Whole electrons as constraints: tetrachloromethane (CCl₄) as the C–Cl1 bond stretches, (8e, 8o)

The model geometry is Td, with these bond lengths in Å: each C–Cl 1.77. From there C–Cl1 is set to r = 1.77, 3.5, 4.4 and 5.7 Å, the pieces moving rigidly. At each point H is the Coulomb Hamiltonian of 8 electrons in the 8 active orbitals of a ¹A′ CASSCF/6-31G solution, with 33 inner orbitals (21 a′, 12 a″) kept full. This finite model is defined by its integrals in double precision, and its lower bounds say nothing about the continuum.

The active orbitals are rotated to diagonalize their Löwdin population on one side of the bond, A (Cl1), assigned to A if that exceeds ½, and made natural within each side. At 5.7 Å, A has orbital 1 of these (Cs labels):
1 (a′): Cl1 3p
2 (a′): σ(C–Cl); Cl2/Cl3/Cl4 3p 47%, C 2s 46%
3 (a′): σ(C–Cl2); Cl2 3p 40%, C 2p 38%
4 (a″): σ(C–Cl3, C–Cl4); Cl3/Cl4 3p 61%, C 2p 38%
5 (a′): on C; C 2p 68%, C 2s 17%
6 (a′): σ*(C–Cl); Cl2/Cl3/Cl4 3p 49%, C 2s 30%
7 (a′): σ*(C–Cl2); C 2p 52%, Cl2 3p 24%
8 (a″): σ*(C–Cl3, C–Cl4); C 2p 52%, Cl3/Cl4 3p 37%

E(r) is H's lowest singlet eigenvalue, in millihartree (mEh) from −1875.730 hartree, and the stretching energy is E(5.7 Å) − E(1.77 Å). Do the density-matrix lower bounds share out fractions of an electron, and what does it buy to forbid that?

Energy bounds are rounded outwards (lower ones down, upper ones up). The gaps and percentages that follow come from the printed numbers.

⟨H⟩ is linear in the one- and two-electron density matrices (the moments), so its minimum under conditions that every state obeys is a lower bound, here certified in interval arithmetic. The minimizing moments are called the optimum. With annihilators a, occupations n = a†a and their total N, ⟨B†B⟩ ≥ 0 for any linear combination B of monomials aa (D), a†a† (Q) or a†a (G). For aaa (T1) or a†aa (T2), the three-electron terms cancel in ⟨B†B + BB†⟩ ≥ 0. The moments are spin-invariant, and obey the sum rules ⟨X(N − 8)⟩ = ⟨XS_z⟩ = 0 for X = 1 or a†a.

A count K, meaning a sum of occupations with integer coefficients, has integer eigenvalues, so ⟨(K − j)(K − j − 1)⟩ ≥ 0 for every whole j. This cut is linear in the moments. It says that if ⟨K⟩ has the fractional part f, then K's variance is at least f(1 − f), where G only asks for 0.

Full CI gives a numerically exact trial state Ψ, and a stretching energy of 78.27 mEh. Each lower bound below is followed by its gap to the trial energy, as a share of that. N_A counts the active electrons on A, and is listed by its mean and variance (rounded and uncertified).
r | E ≤ | N_A in Ψ | E ≥ by DQG | its N_A | E ≥ by DQG+T1+T2 | its N_A
1.77 Å | −0.104 | 1.149, 0.383 | −20.5 (26%) | 1.146, 0.366 | −0.754 (0.83%) | 1.149, 0.382
3.5 Å | 76.308 | 1.012, 0.018 | 52.0 (31%) | 1.013, 0.019 | 75.462 (1.1%) | 1.012, 0.018
4.4 Å | 78.246 | 1.001, 0.001 | 54.1 (31%) | 1.001, 0.002 | 77.396 (1.1%) | 1.001, 0.001
5.7 Å | 78.166 | 1.000, 0.000 | 54.0 (31%) | 1.001, 0.001 | 77.313 (1.1%) | 1.000, 0.000
At 5.7 Å neither optimum clearly breaks the cut for N_A, but other counts can still be too sharp.

At 5.7 Å, Ψ has the leading weights |12221000⟩ 0.942, |11121110⟩ 0.0075, |11211101⟩ 0.0075, |12021020⟩ 0.0067 (digits are occupations), and the mean occupations 1.00, 1.97, 1.96, 1.96, 1.00, 0.04, 0.04, 0.04. The DQG optimum has 1.00, 1.96, 1.95, 1.95, 1.00, 0.05, 0.05, 0.05. A search over coefficients 0 and ±1 now adds, at first one at a time, cuts that are violated by over 0.001 (n with no arrow counts both spins). Each line describes the optimum under the cuts above it, only the first few are shown, and a sum marked ≈ was taken before rounding. From DQG, each line's cut is the best of up to six tried.

From DQG, where E ≥ 54.0:
K = n₂ + n₅ + n₆↑ + n₇↑ + n₈↑ − n₁ has the mean 2.026 and the variance 0.015, below 0.026×0.974 = 0.025 (in Ψ, 2.024 and 0.041). Imposing ⟨(K − 2)(K − 3)⟩ ≥ 0 gives E ≥ 54.1, with 0.4% of the gap closed.
K = n₂↑ + n₃ + n₄ + n₅ + n₆ + n₇ + n₈ − n₁ has the mean 5.0214 and the variance 0.0122, below 0.0214×0.9786 = 0.0209 (in Ψ, 5.0153 and 0.0151). Imposing ⟨(K − 5)(K − 6)⟩ ≥ 0 gives E ≥ 54.2, with 0.8% of the gap closed so far.
K = n₁↑ + n₂↓ + n₆↑ + n₇↑ + n₈↑ − n₂↑ − n₆↓ − n₇↓ − n₈↓ has the mean 0.5001 and the variance 0.2413, below 0.5001×0.4999 = 0.2500 (in Ψ, 0.5000 and 0.2867). Imposing ⟨K(K − 1)⟩ ≥ 0 gives E ≥ 54.3, with 1.2% of the gap closed so far.

At 3.5 Å, the orbitals are 1 [Cl1 3p, a′], 2 [σ(C–Cl), a′], 3 [σ(C–Cl2), a′], 4 [σ(C–Cl3, C–Cl4), a″], 5 [on C, a′], 6 [σ*(C–Cl), a′], 7 [σ*(C–Cl2), a′] and 8 [σ*(C–Cl3, C–Cl4), a″], with the first on A. Ψ has the leading weights |12221000⟩ 0.925, |22220000⟩ 0.013, |11121110⟩ 0.0074, |11211101⟩ 0.0074, and the mean occupations 1.01, 1.97, 1.96, 1.96, 0.99, 0.04, 0.04, 0.04. The DQG optimum has 1.01, 1.96, 1.95, 1.95, 0.99, 0.05, 0.05, 0.05.

From DQG, where E ≥ 52.0:
K = n₁ + n₂↓ + n₅ has the mean 2.9781 and the variance 0.0181, below 0.9781×0.0219 = 0.0214 (in Ψ, 2.9841 and 0.0219). Imposing ⟨(K − 2)(K − 3)⟩ ≥ 0 gains next to nothing.
K = n₂↑ + n₆↑ + n₇↑ has the mean 1.0262 and the variance 0.0231, below 0.0262×0.9738 = 0.0255 (in Ψ, 1.0224 and 0.0280). Imposing ⟨(K − 1)(K − 2)⟩ ≥ 0 gives E ≥ 52.1, with 0.4% of the gap closed so far.

The lower bounds after up to 29 such cuts each (at most 12 a round), with the share of each gap that the cut for N_A alone closes, and that all of them close (– if the search found none violated by over 0.001 at the start, or there was no gap):
r | DQG and cuts | N_A alone | all cuts | DQG+T1+T2 and cuts | N_A alone | all cuts
1.77 Å | −20.4 (26%) | – | 0.5% | −0.754 (0.83%) | – | –
3.5 Å | 52.1 (31%) | – | 0.4% | 75.462 (1.1%) | – | –
4.4 Å | 54.3 (31%) | – | 0.8% | 77.396 (1.1%) | – | –
5.7 Å | 54.4 (30%) | – | 1.7% | 77.313 (1.1%) | – | –

At 5.7 Å, DQG with cuts (14 s, the whole search included) is still looser than DQG+T1+T2 without (6.1 s). In this orbital space the stretching energy is at least 54.0 − (−0.104) = 54.104 mEh by DQG, and at least 77.313 − (−0.104) = 77.417 by DQG+T1+T2.